Random springs in a harmonic two-leg ladder: the zero-point energy

Atoms of mass 1 on the infinite two-leg ladder have one displacement x each. A site has 2 leg bonds and 1 rung bond. A bond costs ½K(x_i − x_j)², with K = 4 (leg) and 1 (rung). Independently, with probability 1/2, each leg bond has its stiffness multiplied by 4.
Bound the quantum ground-state energy per atom, e, with ħ = 1.

Bounds and ranges, including those in percent, are rounded outwards (lower ends down, upper ends up). Gaps and other percentages come from the printed bounds.

Let ξ = 1 or 4 be the factor on a leg bond's stiffness, so that ξ_k = ⟨ξᵏ⟩ = 5/2, 17/2, 65/2, 257/2. With D the force-constant matrix in mass-weighted coordinates, e = ½ tr √D per atom. This is 1.3886 to 1.3887 if every ξ = 1, and 2.6182 to 2.6184 if every ξ = 4. It is jointly concave in the ξ's and, as a trace norm, jointly convex in their square roots. By Jensen's inequality, the uniform crystal with ξ = 5/2 gives e ≤ 2.099, and that with ξ = 9/4 = ⟨√ξ⟩² gives e ≥ 1.997. Raising one ξ lowers D^(−1/2), and with it the slope of e in any other, so e is also concave in the probability. Two pure domains thus give e ≥ 1/2 × 1.3886 + 1/2 × 2.6182 ≥ 2.003.

At most μ₀ = 1 mode per atom can have ω > 0. The moments μ_k = tr Dᵏ per atom are sums over closed walks on the springs. Staying on one has the weight K(1/m_i + 1/m_j), and stepping to another at the same atom ±K/m. Using one leg bond j times brings a factor ξ_j:
μ₁ = 1 + 8ξ₁ = 21
μ₂ = 2 + 16ξ₁ + 64ξ₂ + 32ξ₁² = 786
μ₃ = 4 + 48ξ₁ + 192ξ₂ + 96ξ₁² + 512ξ₃ + 768ξ₁ξ₂ = 35316
μ₄ = 8 + 128ξ₁ + 640ξ₂ + 512ξ₁² + 2048ξ₃ + 3072ξ₁ξ₂ + 4096ξ₄ + 8192ξ₁ξ₃ + 4608ξ₂² + 1024ξ₁²ξ₂ = 1720072

Now 2e sums ω over the modes, and μ_k sums ω²ᵏ. By Hölder's inequality, e ≤ ½√(μ₀μ₁) ≤ 2.2913 and e ≥ ½√(μ₁³/μ₂) ≥ 1.7162. Polynomials that are nonnegative for ω ≥ 0 and have no odd power beyond ω, summed over the modes, do better:
(ω − 3)²(ω − 7)²(ω² + 20ω + 121) = ω⁶ − 137ω⁴ + 9223ω² − 42000ω + 53361 ≥ 0, so 84000e ≤ 53361μ₀ + 9223μ₁ − 137μ₂ + μ₃, or e ≤ 2.0795.
ω(ω − 4)²(ω − 7)²(149ω³ + 3278ω² + 25589ω + 74536) = 149ω⁸ − 20154ω⁶ + 987029ω⁴ − 25852400ω² + 58436224ω ≥ 0, so 116872448e ≥ 25852400μ₁ − 987029μ₂ + 20154μ₃ − 149μ₄, or e ≥ 1.9043.

Such polynomials with n double roots need the moments up to μ_2n, and the best roots are Gauss nodes. The moments are exact, from an expansion in the fluctuations of ξ with the listed number of terms.
n | μ_2n/μ_(2n−1) | terms | e ≥ | e ≤ | gap/upper bound | seconds from n − 1 to n
2 | 48.7 | 35 | 1.905 | 2.078 | 8.3% | 0.001
3 | 52.7 | 123 | 1.967 | 2.046 | 3.9% | 0.002
4 | 55.0 | 398 | 1.988 | 2.034 | 2.3% | 0.003
5 | 56.5 | 1211 | 2.0018 | 2.0285 | 1.3% | 0.005
6 | 57.5 | 3532 | 2.0078 | 2.0257 | 0.88% | 0.009
8 | 58.8 | 27626 | 2.0131 | 2.0230 | 0.49% | 0.1
10 | 59.7 | 202582 | 2.0151 | 2.0216 | 0.32% | 0.8
12 | 60.3 | 1430284 | 2.0163 | 2.0208 | 0.22% | 7
13 | 60.6 | 3763240 | 2.0167 | 2.0206 | 0.19% | 23
In all, 2.0167 ≤ e ≤ 2.0206.

The random mixture lies 0.6% to 0.9% above two pure domains. At other probabilities, with n = 12:
probability | μ₁ | μ₂ | e ≥ | e ≤ | excess over domains
0.1 | 11.4 | 236.88 | 1.5139 | 1.5186 | 0.1% to 0.5%
0.25 | 15 | 432 | 1.7043 | 1.7090 | 0.4% to 0.8%
0.75 | 27 | 1176 | 2.3208 | 2.3247 | 0.4% to 0.7%
0.9 | 30.6 | 1427.28 | 2.4992 | 2.5027 | 0.1% to 0.3%